Two-electron density-matrix bounds for quartet NiN, (13e, 9o)

The bond length is set to 1.60 Å. H is the Coulomb Hamiltonian of 13 electrons in the 9 natural orbitals of a ⁴A₁ CASSCF/def2-SVP solution, with 11 inner orbitals (7 a₁, 2 b₁, 2 b₂) kept full. This finite model is defined by its integrals in double precision, and its lower bounds say nothing about the continuum.

Orbitals (C2v labels; main atomic weights):
1 (a₁): Ni 3dδ
2 (b₁), 3 (b₂): π; Ni 3d 86%, N 2p 14%
4 (a₁): σ; N 2p 55%, Ni 4s 41%
5 (a₁): σ; Ni 3d 77%, N 2p 14%
6 (b₁), 7 (b₂): π*; N 2p 84%, Ni 3d 13%
8 (a₂): Ni 3dδ
9 (a₁): σ*; Ni 4s 46%, N 2p 31%

The determinant Φ with occupations |222221110⟩ and unpaired spins up lies at −1560.8064 hartree. E is H's lowest quartet eigenvalue, in millihartree (mEh) from there, and −E will be called the correlation energy. How closely does each positivity condition bound E, and what does it forbid?

Energy bounds are rounded outwards (lower ones down, upper ones up). The gaps and percentages that follow come from the printed numbers, and are rounded down where marked ≥.

⟨H⟩ is linear in the one- and two-electron density matrices (the moments), so its minimum under conditions that every state obeys is a lower bound, here certified in interval arithmetic. The minimizing moments are called the optimum. With annihilators a, occupations n = a†a and their total N, ⟨B†B⟩ ≥ 0 for any linear combination B of monomials aa (D), a†a† (Q) or a†a (G). For aaa (T1) or a†aa (T2), the three-electron terms cancel in ⟨B†B + BB†⟩ ≥ 0. With S_z = S = 3/2, the sum rules are ⟨X(N↑ − 8)⟩ = ⟨X(N↓ − 5)⟩ = ⟨XS₊⟩ = 0 for X = 1 or a†a. They fix 28 ↑↑, 40 ↑↓ and 10 ↓↓ electron pairs, and 0, 4 and 6 hole pairs. The 1,279 distinct moments fill blocks of these sizes.
operators | A₁ | A₂ | B₁ | B₂
D, Q, ΔS_z = 0 | 25 | 16 | 20 | 20
D, Q, ΔS_z = ±1 | 8 | 8 | 10 | 10
G, ΔS_z = 0 | 50 | 32 | 40 | 40
G, ΔS_z = ±1 | 25 | 16 | 20 | 20
T1, ΔS_z = ±1/2 | 80 | 80 | 82 | 82
T1, ΔS_z = ±3/2 | 16 | 24 | 22 | 22
T2, ΔS_z = ±1/2 | 276 | 249 | 264 | 264
T2, ΔS_z = ±3/2 | 80 | 80 | 82 | 82

H couples Φ by V = 172 mEh to a function with occupations |212212111⟩ that lies Δ = 885 above it, so those two alone reach about Δ/2 − √(V² + Δ²/4) = −32. Full CI (240 ⁴A₁ functions) gives a state Ψ with the leading weights |222221110⟩ 0.812, |212212111⟩ 0.029, |221211211⟩ 0.029, |222021112⟩ 0.028, |222201112⟩ 0.016, |222211111⟩ 0.013 and occupations 1.996, 1.929, 1.929, 1.901, 1.866, 1.070, 1.070, 1.013, 0.226. Another quartet lies only about 4.0 mEh higher, so an optimum may resemble a mixture of states more than Ψ. Ψ proves E ≤ −127.756 and is numerically exact, so a lower bound's gap to that is its own slack. Among cheaper upper bounds, CISD (73 functions) gives −104, CISDT (185 functions) gives −124.3 and CISDTQ (238 functions) gives −127.756, with excitations counted by orbital occupations.

In the ladder, Pauli caps each spin orbital at one electron. An eigenvalue is the least value of a condition's mean square over B with coefficients of norm 1, and the last column has those below −10⁻⁵ of the next two conditions, at each optimum.
conditions | E ≥ | gap | gap over −E | seconds | eigenvalues
D | −14466 | 14338.244 | 11223% | 2.1 | Q −5.2, G −36
D+Pauli | −12722 | 12594.244 | 9858% | 2.1 | Q −1.0, G −9.8
DQ | −1122 | 994.244 | 778% | 1.6 | G −1.1, T1 −0.49
DG | −207.5 | 79.744 | 62% | 1.5 | Q −0.32, T1 −0.26
DQG | −147.9 | 20.144 | 16% | 2.6 | T1 −0.033, T2 −0.060
DQG+T1 | −141.86 | 14.104 | 11% | 5.5 | T2 −0.028
DQG+T2 | −129.604 | 1.848 | 1.4% | 32 | T1 −0.0012
DQG+T1+T2 | −129.600 | 1.844 | 1.4% | 26 | –

D alone lets orbital 8 [Ni 3dδ] hold 6.23 electrons, and Pauli closes 12% of the D gap.

The D+Pauli optimum violates Q, for example on orbitals 1, 8 [Ni 3dδ]. For B = a†₁↑a†₈↓, B†B = (1−n₁↑)(1−n₈↓) = 1 − n₁↑ − n₈↓ + n₁↑n₈↓ has the rounded mean 0.000 in Ψ, but −1.000 in that optimum. In all, Q closes 92% of the D+Pauli gap. Imposing this inequality alone gives E ≥ −12657, or 0.6% of the gain from Q. All of Q on these 2 orbitals gives E ≥ −12563, or 1.4% of that gain.

The DQ optimum violates G, for example on orbitals 1 [Ni 3dδ], 6, 7 [π*] and 8 [Ni 3dδ]. Take B₁ = a†₈↓a₇↓ and B₂ = a†₁↓a₆↓.
rounded mean of | Ψ | DQ
B₁†B₁ = n₇↓(1−n₈↓) = n₇↓ − n₇↓n₈↓ | 0.066 | 0.097
B₂†B₂ = (1−n₁↓)n₆↓ = n₆↓ − n₁↓n₆↓ | 0.002 | 0.096
B₁†B₂ = a†₇↓a₈↓a†₁↓a₆↓ = a†₁↓a†₇↓a₈↓a₆↓ | −0.005 | −0.256
In the last column the cross term's size exceeds the Cauchy–Schwarz limit √(0.097×0.096) = 0.096. For B = B₁ + B₂, ⟨B†B⟩ = 0.097 + 0.096 − 2×0.256 = −0.319, against 0.058 in Ψ. In all, G closes 98% of the DQ gap. Imposing this 2×2 block alone gains next to nothing. All of G on these 4 orbitals gains next to nothing.

The DG optimum violates Q, for example on orbital 8 [Ni 3dδ]. For B = a†₈↑a†₈↓, B†B = (1−n₈↑)(1−n₈↓) = 1 − n₈↑ − n₈↓ + n₈↑n₈↓ has the rounded mean 0.000 in Ψ, but −0.077 in that optimum. In all, Q closes 75% of the DG gap. Imposing this inequality alone gives E ≥ −206.4, or 1.8% of the gain from Q.

The DQG optimum violates T1, for example on orbitals 4, 5 [σ] and 9 [σ*]. Take B₁ = a₅↓a₄↓a₄↑ and B₂ = a₉↓a₉↑a₅↓ (braces are anticommutators).
rounded mean of | Ψ | DQG
{B₁†, B₁} = n₄↑n₄↓n₅↓ + (1−n₄↑)(1−n₄↓)(1−n₅↓) = 1 − n₄↑ − n₄↓ − n₅↓ + n₄↑n₄↓ + n₄↑n₅↓ + n₄↓n₅↓ | 0.860 | 0.814
{B₂†, B₂} = n₅↓n₉↑n₉↓ + (1−n₅↓)(1−n₉↑)(1−n₉↓) | 0.042 | 0.035
{B₁†, B₂} = [n₅↓ + (1−n₅↓)]a†₄↑a†₄↓a₉↓a₉↑ = a†₄↑a†₄↓a₉↓a₉↑ | −0.163 | −0.196
In the last column the cross term's size exceeds the Cauchy–Schwarz limit √(0.814×0.035) = 0.169. For B = B₁ + 4B₂, ⟨B†B + BB†⟩ = 0.814 + 16×0.035 − 8×0.196 = −0.194, against 0.228 in Ψ. In all, T1 closes 30% of the DQG gap. Imposing this 2×2 block alone gains next to nothing. All of T1 on these 3 orbitals gives E ≥ −146.52, or 23% of the gain from T1.

The DQG optimum violates T2, for example on orbitals 4, 5 [σ], 8 [Ni 3dδ] and 9 [σ*]. Take B₁ = a†₉↑a₅↓a₄↓, B₂ = a†₄↑a₉↓a₅↓ and B₃ = a†₈↑a₈↓a₄↓, with {B₂†, B₃} = 0.
rounded mean of | Ψ | DQG
{B₁†, B₁} = n₄↓n₅↓(1−n₉↑) + (1−n₄↓)(1−n₅↓)n₉↑ = n₉↑ + n₄↓n₅↓ − n₄↓n₉↑ − n₅↓n₉↑ | 0.831 | 0.814
{B₂†, B₂} = (1−n₄↑)n₅↓n₉↓ + n₄↑(1−n₅↓)(1−n₉↓) | 0.051 | 0.054
{B₃†, B₃} = n₄↓(1−n₈↑)n₈↓ + (1−n₄↓)n₈↑(1−n₈↓) | 0.059 | 0.014
{B₁†, B₂} = [n₅↓ + (1−n₅↓)]a†₄↑a†₄↓a₉↓a₉↑ = a†₄↑a†₄↓a₉↓a₉↑ | −0.163 | −0.196
{B₁†, B₃} = −[n₄↓ + (1−n₄↓)]a†₅↓a†₈↑a₉↑a₈↓ = −a†₅↓a†₈↑a₉↑a₈↓ | −0.081 | −0.083
For B = B₁ + 3B₂ + 3B₃, the last column gives ⟨B†B + BB†⟩ = 0.814 + 9×0.054 + 9×0.014 − 6×0.196 − 6×0.083 = −0.248, against 0.357 in Ψ. In all, T2 closes 91% of the DQG gap. Imposing this 3×3 block alone gains next to nothing. All of T2 on these 4 orbitals gives E ≥ −145.04, or 16% of the gain from T2.

The DQG+T1 optimum violates T2, for example on orbitals 1 [Ni 3dδ], 3 [π], 5 [σ] and 7 [π*]. Take B₁ = a†₁↓a₇↓a₃↓ and B₂ = a†₅↓a₇↓a₃↓.
rounded mean of | Ψ | DQG+T1
{B₁†, B₁} = (1−n₁↓)n₃↓n₇↓ + n₁↓(1−n₃↓)(1−n₇↓) = n₁↓ − n₁↓n₃↓ − n₁↓n₇↓ + n₃↓n₇↓ | 0.0064 | 0.0083
{B₂†, B₂} = n₃↓(1−n₅↓)n₇↓ + (1−n₃↓)n₅↓(1−n₇↓) | 0.0069 | 0.0063
{B₁†, B₂} = −[n₃↓n₇↓ − (1−n₃↓)(1−n₇↓)]a†₅↓a₁↓ = (1 − n₃↓ − n₇↓)a†₅↓a₁↓ | 0.0049 | 0.0088
In the last column the cross term's size exceeds the Cauchy–Schwarz limit √(0.0083×0.0063) = 0.0072. For B = B₁ − B₂, ⟨B†B + BB†⟩ = 0.0083 + 0.0063 − 2×0.0088 = −0.0030, against 0.0035 in Ψ. In all, T2 closes 87% of the DQG+T1 gap. Imposing this 2×2 block alone gains next to nothing. All of T2 on these 4 orbitals gains next to nothing.

The optima's moments, here and above, are uncertified. In this selection, n with no arrow counts both spins, and S is an orbital's spin.
rounded mean of | Ψ | DQG+T1+T2 | DQG+T1 | DQG | DQ
n₁ | 1.996 | 1.964 | 1.925 | 1.915 | 1.645
n₂, n₃ | 1.929 | 1.919 | 1.905 | 1.898 | 1.668
n₄ | 1.901 | 1.850 | 1.775 | 1.801 | 1.390
n₅ | 1.866 | 1.851 | 1.847 | 1.839 | 1.348
n₆, n₇ | 1.070 | 1.078 | 1.084 | 1.084 | 1.331
n₈ | 1.013 | 1.100 | 1.199 | 1.208 | 1.507
n₉ | 0.226 | 0.242 | 0.277 | 0.273 | 1.112
a†₉↑a†₉↓a₄↓a₄↑ | −0.163 | −0.161 | −0.169 | −0.196 | −0.108
a†₉↑a†₉↓a₅↓a₅↑ | −0.109 | −0.105 | −0.122 | −0.120 | −0.061
a†₅↑a†₅↓a₄↓a₄↑ | 0.016 | 0.013 | 0.020 | 0.021 | 0.024
S₆·S₈ | 0.224 | 0.202 | 0.181 | 0.185 | 0.071
S₆·S₇ | 0.221 | 0.215 | 0.208 | 0.210 | 0.005

So −129.600 ≤ E ≤ −127.756. CISD provably holds at least 104/147.9 ≥ 70.3% of the correlation energy by DQG, and 104/129.600 ≥ 80.2% by DQG+T1+T2.